Bounds on the charge dispersion of a superconducting island with Josephson energy −2 cos φ

A superconducting island has H = 4(n − g)² + V in units of its charging energy e²/2C, with V = −2 cos φ. The phase φ has period 2π, and n = −i d/dφ counts Cooper pairs, with no cut-off. The offset charge is g. Bound the charge dispersion, Δ, which is the ground energy at g = ½ minus that at g = 0.

Bounds, including derived ones, are rounded outwards (lower ones down, upper ones up). Percentages and the relative width of Δ's interval come from the printed numbers.

Gauging g away makes ψ periodic at g = 0 and antiperiodic at g = ½. Let E₀ be the lowest periodic level, and E₊ and E₋ the lowest even and odd antiperiodic ones, so that Δ = min(E₊, E₋) − E₀. In z = cos φ, V = −2z. Each of these states has the sign of a known function G, so μₜ = ∫zᵗ Gψ dφ are moments of a positive measure (Handy and Bessis). Write (H − E)Gh = GR, with primes for d/dz. Then ∫GRψ = 0 for h = zᵗ is their recursion, and their Hankel minors are nonnegative.
For E₀, with G = 1 and μ₀ = 1:
  R = (4z² − 4)h″ + 4zh′ + (−2z − E)h
  −2μₜ₊₁ + [4t² − E]μₜ − 4t(t − 1)μₜ₋₂ = 0
  μ₁ = −0.5E
  μ₂ = −E + 0.25E²
  μ₃ = −4 − 8E + 2.5E² − 0.125E³
  μ₂ − μ₁² = −E ≥ 0
For E₊, with G = cos(φ/2) and μ₀ = 1:
  R = (4z² − 4)h″ + (8z − 4)h′ + (−2z + 1 − E)h
  −2μₜ₊₁ + [(2t + 1)² − E]μₜ − 4tμₜ₋₁ − 4t(t − 1)μₜ₋₂ = 0
  μ₁ = 0.5 − 0.5E
  μ₂ = 0.25 − 2.5E + 0.25E²
  μ₃ = −2.875 − 29.375E + 4.375E² − 0.125E³
  μ₂ − μ₁² = −2E ≥ 0
For E₋, with G = sin(φ/2) and μ₀ = 1:
  R = (4z² − 4)h″ + (8z + 4)h′ + (−2z + 1 − E)h
  −2μₜ₊₁ + [(2t + 1)² − E]μₜ + 4tμₜ₋₁ − 4t(t − 1)μₜ₋₂ = 0
  μ₁ = 0.5 − 0.5E
  μ₂ = 4.25 − 2.5E + 0.25E²
  μ₃ = 51.125 − 35.375E + 4.375E² − 0.125E³
  μ₂ − μ₁² = 4 − 2E ≥ 0

An h with R > 0 contradicts this, and so excludes E. For G = 1 and E = −0.456,
  h = z³ + 18z² + 147.1z + 316
  h′ = 3z² + 36z + 147.1
  h″ = 6z + 36
  R = −2z⁴ + 0.456z³ + 2.008z² − 0.5224z + 0.096
R is positive for −1 < z < 1. As h > 0 too, the local energy E + R/h exceeds E, and E₀ > −0.456 (Barta).
For G = 1 and E = −0.454,
  h = −z³ − 18z² − 147z − 315.5
  h′ = −3z² − 36z − 147
  h″ = −6z − 36
  R = 2z⁴ − 0.454z³ − 2.172z² + 0.262z + 0.763
R is positive for −1 < z < 1, with minimum 0.15 at z ≈ −0.688. Here h < 0, so the local energy E + R/h is below E, and E₀ < −0.454.
For G = cos(φ/2) and E = −0.1113,
  h = z³ + 30z² + 363z + 1523
  h′ = 3z² + 60z + 363
  h″ = 6z + 60
  R = −2z⁴ − 10.8887z³ + 15.339z² − 2.5981z + 0.5099
R is positive for −1 < z < 1. Also h > 0, so E₊ > −0.1113.
For G = cos(φ/2) and E = −0.1092,
  h = −z³ − 20z² − 250z − 1045
  h′ = −3z² − 40z − 250
  h″ = −6z − 40
  R = 2z⁴ − 9.1092z³ + 9.816z² − 3.3z + 0.886
R is positive for −1 < z < 1. Here h < 0, so the local energy E + R/h is below E, and E₊ < −0.1092.
Together these prove 0.3427 < E₊ − E₀ < 0.3468. The table has the best bounds found as more moments are used, each with an exactly checked h. Diagonalization guides the search for E.

moments up to | E₀ | E₊ | E₋ | Δ | seconds
z⁴ | [−0.4558, −0.4544] | [−0.11037, −0.11016] | [1.85889, 1.85925] | [0.34403, 0.34564] | 0.07
z⁶ | [−0.45513871, −0.45513850] | [−0.11024883, −0.11024880] | [1.85910805, 1.85910809] | [0.34488967, 0.34488991] | 0.09

The last interval for Δ has a width of 7.0×10⁻⁷ times its midpoint. At g = ½ the ground state is even about φ = 0 in this gauge, and the first excitation energy lies in [1.96935685, 1.96935692].

The same method gives Δ as the capacitance is scaled, with V and the unit of energy kept. The semiclassical estimate is 2ω exp(−S)/√(eπ), where ω is a well's harmonic quantum and S the action under the barrier at ω/2 above the minimum.

factor | Δ | ω | S | estimate | against the nearer bound
0.5 | [1.184839, 1.184840] | 5.657 | 0.678 | 1.97 | 66% above
1 | [0.34488967, 0.34488991] | 4.000 | 1.694 | 0.503 | 46% above
2 | [0.06164019, 0.06164020] | 2.828 | 3.193 | 0.0794 | 29% above
3 | [0.01633739, 0.01633740] | 2.309 | 4.371 | 0.0200 | 22% above